Do 5fσ and 6hσ cross in FBe¹²⁺?

An electron in ℝ³ has H = −½Δ − 9/r_A − 4/r_B in atomic units, with A and B fixed R apart. In ξ = (r_A+r_B)/R and η = (r_B−r_A)/R, the level 5fσ has axial angular momentum m = 0, one node in ξ and 3 nodes in η, and 6hσ has m = 0, no node in ξ and 5 nodes in η (the names are those of the united atom). Are their energies E(R) ever equal?

Bounds are rounded outwards (lower ones down, upper ones up). The column "apart by at least" and the percentage come from the printed bounds.

5fσ starts from charge 13's 5f as −169/50 − 0.3090R². 2sσ, 3pσ, 4dσ and 5fσ never cross, so at large R they end at −81/8 (n = 2 on A), −9/2 (n = 3 on A), −81/32 (n = 4 on A) and −2 (n = 2 on B), 5fσ with parabolic numbers n₁ = 1, n₂ = 0. There it is about −2 − 9/R + 27/(4R²).
6hσ starts from charge 13's 6h as −169/72 − 0.04377R². The levels 1sσ, 2pσ, … differ only in η nodes and never cross. At large R the first 5 go to A's n = 1 to 4 and B's n = 1, so 6hσ ends at −2 on B, with n = 2 and parabolic numbers n₁ = 0, n₂ = 1. There it is about −2 − 9/R − 27/(4R²).
These series put 5fσ lower at small R and 6hσ lower at large R.

With E = −2p²/R², 2r_Ar_B(H−E) is the sum of X = −∂(ξ²−1)∂ + p²(ξ²−1) − 13Rξ on ξ > 1 and Y = −∂(1−η²)∂ + p²(1−η²) − 5Rη on |η| < 1. 5fσ pairs X's second eigenvalue α with Y's fourth β, and 6hσ the lowest with the sixth. As α + β grows with p and vanishes at the level, a level is above a trial energy exactly when its α + β > 0 there. On Laguerre and Legendre series, X and Y are diagonal plus a sum of squares. Dropping the squares beyond a cut gives exact floors under α and β, and zeroing the coefficients beyond it gives ceilings.
At R = 3 and p = 4, 5fσ has α ≤ −25 and β ≤ 22, so α + β ≤ −3; 6hσ has α ≥ −37 and β ≥ 39, so α + β ≥ 2. So 5fσ < −2(4/3)² < 6hσ.
At R = 5 and p = 6.6, 5fσ has α ≥ −35.8 and β ≥ 36.8, so α + β ≥ 1; 6hσ has α ≤ −56.4 and β ≤ 55.3, so α + β ≤ −1.1. So 6hσ < −2(6.6/5)² < 5fσ.
Hence they cross between 3 and 5. At 5, cuts at N Laguerre and L Legendre terms give:
N | L | 6hσ | 5fσ | apart by at least | time
3 | 7 | [−6.02, −3.09] | [−3.68, −3.22] | overlap | 20 ms
3 | 9 | [−3.83, −3.50] | [−3.57, −3.39] | overlap | 20 ms
3 | 11 | [−3.647, −3.598] | [−3.440, −3.418] | 0.158 | 20 ms
4 | 13 | [−3.606, −3.604] | [−3.422, −3.421] | 0.182 | 20 ms

Bisecting [3, 5], with cuts that enclose each level to 1/30 of their difference before rounding:
R | 5fσ | 6hσ | lower | N, L (each the larger of the two levels')
4 | [−3.67, −3.66] | [−3.55, −3.54] | 5fσ | 4, 12
4.5 | [−3.533, −3.529] | [−3.613, −3.611] | 6hσ | 4, 13
4.2 | [−3.607, −3.606] | [−3.584, −3.582] | 5fσ | 4, 13
4.4 | [−3.555, −3.554] | [−3.607, −3.605] | 6hσ | 4, 13
4.3 | [−3.580, −3.579] | [−3.597, −3.595] | 6hσ | 4, 13
4.25 | [−3.5929, −3.5927] | [−3.5899, −3.5898] | 5fσ | 4, 14
4.28 | [−3.5852, −3.5849] | [−3.5938, −3.5935] | 6hσ | 4, 13
4.26 | [−3.59018, −3.59016] | [−3.59116, −3.59114] | 6hσ | 5, 14
A crossing lies in [4.25, 4.26], a range of 0.24%. The product RE falls as R grows, by the virial theorem, so the energy there is between 4.26×(−3.5902)/4.25 ≥ −3.599 and 4.25×(−3.5927)/4.26 ≤ −3.584, using long cuts for 5fσ's floor at 4.26 and its ceiling at 4.25.

There, uncertified, 5fσ has kinetic energy 2.47, ⟨ξ⟩ = 1.32 and ⟨η⟩ = 0.34 in its eigenfunctions of X and Y, and 6hσ has 4.13, 1.14 and −0.12, so the slopes differ by 1.66/4.25 ≈ 0.39. Both have m = 0, yet the non-crossing rule fails, because α is a further conserved quantity: about −31.3 for 5fσ and −48.7 for 6hσ.

Since RE falls, on a stretch [x, y] the difference 5fσ − 6hσ is at least (y × 5fσ's floor at y − x × 6hσ's ceiling at x)/y:
on [9.43, 10], (9.43×3.03 − 10×2.84)/10 ≥ 0.0172;
on [8.82, 9.43], (8.82×3.11 − 9.43×2.89)/9.43 ≥ 0.0188;
on [8.23, 8.82], (8.23×3.17 − 8.82×2.95)/8.82 ≥ 0.00794;
on [7.74, 8.23], (7.74×3.23 − 8.23×3.01)/8.23 ≥ 0.0276;
on [7.28, 7.74], (7.28×3.29 − 7.74×3.07)/7.74 ≥ 0.0244;
on [6.85, 7.28], (6.85×3.35 − 7.28×3.13)/7.28 ≥ 0.0221;
on [6.41, 6.85], (6.41×3.42 − 6.85×3.17)/6.85 ≥ 0.0303;
on [5, 5.21], (5×3.6 − 5.21×3.39)/5.21 ≥ 0.0648.
With 3 more such stretches, not shown, that excludes a crossing from 5 to 10.